Proving the ground-state spin of a seven-site cluster with 16 bonds as a hopping varies

The seven sites have one orbital each, and the 16 bonds are 1–2–…–7, 1–3, 1–4, 1–5, 1–6, 1–7, 3–6, 3–7, 4–6, 4–7 and 5–7. The Hamiltonian is H = −t Σ hᵢⱼ + U Σ nᵢ↑nᵢ↓ + V Σ (nᵢ − 1)(nⱼ − 1), where hᵢⱼ = Σσ (c†ᵢσ cⱼσ + h.c.) hops along a bond. Here t = −1, U = 4 and V = 2 on the bonds, so energies are in units of |t|.

Let H(λ) be this Hamiltonian with the hopping on 3–4, 3–6 and 3–7 multiplied by λ. E(S) is the finite model's lowest energy with four electrons and total spin S. Which spin is lowest at each point of 0.4 ≤ λ ≤ 1?

Lower bounds are rounded down, intervals where the spin is proved are rounded inwards, and those that contain a crossing outwards. Percentages come from the printed intervals.

Values on a grid prove nothing in between, but each E is a minimum of functions linear in λ, and so is concave. It therefore lies above the chord through any two lower bounds, between their points, and below the straight line ⟨H(λ)⟩ of any one trial state, whose slope is that state's hopping energy on the scaled bonds per unit λ. The lower bounds below come from verified Cholesky factorizations (the numbers of multiplets are 196 for S = 0 and 210 for S = 1; 0.1 s in all), and the lines from the lowest state at each point, rounded upwards.

λ | E(0) ≥ | line above E(0) | E(1) ≥ | line above E(1) | other spins ≥
0.4 | −2.3081 | −2.3883 + 0.2009λ | −2.5205 | −2.752 + 0.579λ | −1.6606
0.7 | −2.3664 | −1.3126 − 1.5052λ | −2.3714 | −2.6525 + 0.4017λ | −1.9814
0.705 | −2.3739 | −1.3046 − 1.5165λ | −2.3695 | −2.6495 + 0.3974λ | −1.9873
1 | −2.9154 | −0.7837 − 2.1315λ | −2.6213 | −1.4745 − 1.1466λ | −2.3546

The lines above E(1) from λ = 0.4 and 0.7 meet at λ ≈ 0.5612, at a height of −2.4271. The nearest rival chord, under E(0), is at −2.3394 there and clears both ends too, so S = 1 on that whole interval. Between λ = 0.4 and 0.7, the chord under E(0) minus the line −2.752 + 0.579λ above E(1) goes from 0.2123 to −0.0197, which gives S = 1 from 0.4 up to 0.674. The points were chosen one at a time, each near the middle of a long stretch that was still open. Using every interval's chords and the lines from its two ends, they decide this much:

point added | proved | share of the range left open
0.4 and 1 | S = 1 on (0.4, 0.533); S = 0 on (0.851, 1) | 53%
0.7 | S = 1 on (0.4, 0.702); S = 0 on (0.708, 1) | 1.0%
0.705 | S = 1 on (0.4, 0.70259); S = 0 on (0.70274, 1) | 0.025%

The triplet and the singlet cross somewhere in 0.70259 ≤ λ ≤ 0.70274. At λ = 0.705 their lines' slopes are 0.3974 and −1.5165, so raising λ favours the singlet.